Levels of the one-dimensional well e^(−x²) + e^(−3x²), from integrals of the potential

On the whole line, H = −d²/dx² − g v(x), with v = e^(−x²) + e^(−3x²). Write its levels as −κ², with κ₁ > κ₂ > …. Bound κ₁ for g = 0.25, 0.8, 2, 4, 6 and 20, using only integrals of v and its derivatives. Relative errors are in brackets.

Bounds are rounded outwards (lower ones down, upper ones up). Percentages come from the printed numbers.

The Faddeev–Zakharov trace identities say that Σκ = I₁ + m₀, Σκ³ = I₃ − 3m₂, Σκ⁵ = I₅ + 5m₄ and Σκ⁷ = I₇ − 7m₆. The I are the Korteweg–de Vries integrals below, and mₙ = −∫₀^∞ kⁿ ln|t(k)| dk/π, where t is the transmission amplitude. Since |t| ≤ 1, the mₙ are moments of a positive measure, and dropping them gives bounds that alternate in direction.

Here v′ = −2x e^(−x²) − 6x e^(−3x²) and v″ = (4x² − 2)e^(−x²) + (36x² − 6)e^(−3x²). Over the whole line, and enclosed in interval arithmetic,
∫v = √π + √3 √π/3 ≈ 2.7957806
∫v² = (1 + √2/2 + √6/6)√π ≈ 3.749369
∫v³ = (35 + 35√3 + 45√7 + 63√5)√π/105 ≈ 6.001915
∫v⁴ = (15 + 5√3 + 12√10 + 20√6 + 45√2)√π/30 ≈ 10.294234
∫v′² = (3 + √2 + √6)√π/2 ≈ 6.0827987
∫vv′² = 2√π/3 + 2√3 √π/9 + 0.56√5 √π + 30√7 √π/49 ≈ 6.954422
∫v″² = 3(9 + 2√2 + 6√6)√π/4 ≈ 35.26124

I₁ = (1/4)∫gv ≈ 0.6989451g
I₃ = (3/16)∫g²v² ≈ 0.7030067g²
I₅ = (5/32)∫(g³v³ − g²v′²/2) ≈ 0.9377992g³ − 0.4752186g²
I₇ = (35/256)∫(g⁴v⁴ − 2g³vv′² + g²v″²/5) ≈ 1.407415g⁴ − 1.901600g³ + 0.9641745g²

For g ≤ 2 there is exactly one level: I₁ > 0 requires one, a wall at x = 0 removes at most one, and a validated node count finds none on either side of it. So κ₁ lies above I₁ and I₅^(1/5) (if I₅ > 0), and below I₃^(1/3) and I₇^(1/7). Cauchy–Schwarz does better: m₂² ≤ m₀m₄ raises the lower bound, and m₄² ≤ m₂m₆ lowers the upper one. Errors are measured from the middle of the node count's interval.
- g = 0.25: the four integrals are about 0.174736, 0.0439379, −0.0150481 and 0.0360461. So κ₁ is above 0.174 (40%), and below 0.353 (21%) and 0.623 (114%). Cauchy–Schwarz leaves 0.215 (26%) to 0.329 (13%), and node counting gives 0.2911 < κ₁ < 0.2912.
- g = 0.8: the four integrals are about 0.559156, 0.449924, 0.176013 and 0.219930. So κ₁ is above 0.559 (24%) and 0.706 (4.5%), and below 0.767 (3.7%) and 0.806 (9.0%). Cauchy–Schwarz leaves 0.721 (2.5%) to 0.7479 (1.1%), and node counting gives 0.73960 < κ₁ < 0.73961.
- g = 2: the four integrals are about 1.397890, 2.812027, 5.601519 and 11.16254. So κ₁ is above 1.397 (1.0%) and 1.411435 (0.0011%), and below 1.411475 (0.0017%) and 1.411499 (0.0034%). Cauchy–Schwarz leaves 1.411436 (0.0010%) to 1.4114600 (0.00067%), and node counting gives 1.411450 < κ₁ < 1.411451.

With any number of levels, κ₁³ ≤ I₃, κ₁⁷ ≤ I₇ and κ₁² ≥ I₅/I₃. If κ₁³ has to exceed I₃/2, then κ₁⁵ + (I₃ − κ₁³)^(5/3) ≥ I₅ is stronger.
- g = 4: the four integrals are about 2.79578, 11.2481, 52.4157 and 254.023. So κ₁ is below 2.241 (1.6%) and 2.20574 (0.016%), and above 2.158 (2.1%) and 2.20447 (0.042%). As I₁ exceeds the best upper bound, there are at least two levels. Node counting gives 2.205397 < κ₁ < 2.205398, and numerically κ ≈ 2.2054 and 0.77949, whose cubes make up 99.6% of I₃.
- g = 6: the four integrals are about 4.19367, 25.3082, 185.457 and 1447.97. So κ₁ is below 2.94 (4.1%) and 2.8284 (0.11%), and above 2.70 (4.4%) and 2.825379 (0.00076%). As I₁ exceeds the best upper bound, there are at least two levels. Node counting gives 2.825400 < κ₁ < 2.825401, and numerically κ ≈ 2.8254 and 1.4014, whose cubes make up all but at most 0.01% of I₃.
- g = 20: the four integrals are about 13.9789, 281.203, 7312.31 and 210359. So κ₁ is below 6.56 (16%) and 5.77 (2.0%), and above 5.09 (10%). As I₁ exceeds twice the best upper bound, there are at least three levels. Node counting gives 5.654 < κ₁ < 5.655, and numerically κ ≈ 5.6541, 4.2302, 2.8063 and 1.3818, whose cubes make up all but at most 0.01% of I₃.